A particle in a wavy disc with the harmonics 2 and 6

A hard wall follows (0.6ρ cos t, ρ sin t), with ρ = 1 + 0.1 cos 2t − 0.05 cos 6t. Bound the lowest eigenvalue λ of the continuum −∇² inside.

Bounds, including those on the sums u and v, are rounded outwards (lower ones down, upper ones up). Percentages come from the printed bounds.

The area is 0.60375π, so Faber–Krahn gives λ ≥ 9.578. In polar coordinates, these two sums solve −∇²ψ = k²ψ exactly, for k = 3.14 and 3.24:

u = J₀(3.14r) − 0.54 J₂(3.14r) cos 2θ − 0.9 J₄(3.14r) cos 4θ − 10 J₆(3.14r) cos 6θ
v = J₀(3.24r) − 0.45 J₂(3.24r) cos 2θ − 0.82 J₄(3.24r) cos 4θ − 9.1 J₆(3.24r) cos 6θ

Along the part of the wall that symmetry doesn't repeat, with each term rounded to three decimals and left out if that gives zero:

t | r, θ | u on the wall | v on the wall
0° | 0.630, 0.0° | 0.236 − 0.188 − 0.029 − 0.011 = 0.008 | 0.200 − 0.163 − 0.030 − 0.012 = −0.005
7.5° | 0.646, 12.4° | 0.207 − 0.176 − 0.021 − 0.004 = 0.006 | 0.170 − 0.153 − 0.021 − 0.004 = −0.008
15° | 0.690, 24.1° | 0.130 − 0.140 + 0.004 + 0.015 = 0.009 | 0.091 − 0.121 + 0.004 + 0.017 = −0.009
22.5° | 0.745, 34.6° | 0.034 − 0.081 + 0.040 + 0.026 = 0.019 | −0.005 − 0.069 + 0.040 + 0.028 = −0.006
30° | 0.793, 43.9° | −0.044 − 0.009 + 0.065 + 0.005 = 0.017 | −0.083 − 0.008 + 0.066 + 0.005 = −0.020
37.5° | 0.820, 52.0° | −0.085 + 0.059 + 0.065 − 0.033 = 0.006 | −0.123 + 0.050 + 0.065 − 0.036 = −0.044
45° | 0.825, 59.0° | −0.092 + 0.116 + 0.042 − 0.051 = 0.015 | −0.130 + 0.099 + 0.042 − 0.055 = −0.044
52.5° | 0.820, 65.3° | −0.085 + 0.160 + 0.011 − 0.042 = 0.044 | −0.123 + 0.136 + 0.011 − 0.046 = −0.022
60° | 0.825, 70.9° | −0.092 + 0.194 − 0.018 − 0.021 = 0.063 | −0.130 + 0.165 − 0.018 − 0.023 = −0.006
67.5° | 0.851, 76.0° | −0.130 + 0.223 − 0.046 + 0.007 = 0.054 | −0.167 + 0.189 − 0.047 + 0.007 = −0.018
75° | 0.894, 80.9° | −0.187 + 0.245 − 0.078 + 0.046 = 0.026 | −0.223 + 0.206 − 0.078 + 0.049 = −0.046
82.5° | 0.934, 85.5° | −0.236 + 0.258 − 0.105 + 0.090 = 0.007 | −0.268 + 0.216 − 0.106 + 0.096 = −0.062
90° | 0.950, 90.0° | −0.254 + 0.262 − 0.117 + 0.111 = 0.002 | −0.285 + 0.219 − 0.117 + 0.119 = −0.064

A fine grid with a bound on the second derivative proves u ≥ 0.0017 and v ≤ −0.0049 on the whole wall. As v(0) = 1, a nodal domain of v lies inside, so λ ≤ 3.24² = 10.4976. If u were negative somewhere inside, that nodal domain would have the level 3.14², and so by Faber–Krahn an area of at least 0.5865π. For r ≤ 0.15, |Jₘ(x)| ≤ (x/2)ᵐ/m! gives u ≥ J₀(0.471) − 0.016 > 0. The remaining area 0.58125π is too small. So u is positive, and by Barta λ ≥ 3.14² = 9.8596. Linear programs for the coefficients, which must leave a margin for the gaps in the grid, give:

highest order | lower | upper | gap/upper | time
0 | 6.4 | 14.6 | 56% | 0.2 s
2 | 9.0 | 11.2 | 20% | 0.3 s
4 | 9.3 | 10.8 | 14% | 0.3 s
8 | 10.02 | 10.36 | 3.3% | 0.4 s
14 | 10.13 | 10.25 | 1.2% | 0.6 s
22 | 10.177 | 10.207 | 0.29% | 0.9 s
34 | 10.185 | 10.199 | 0.14% | 1.3 s

The best lower bound, 10.185, beats Faber–Krahn by 6.3%.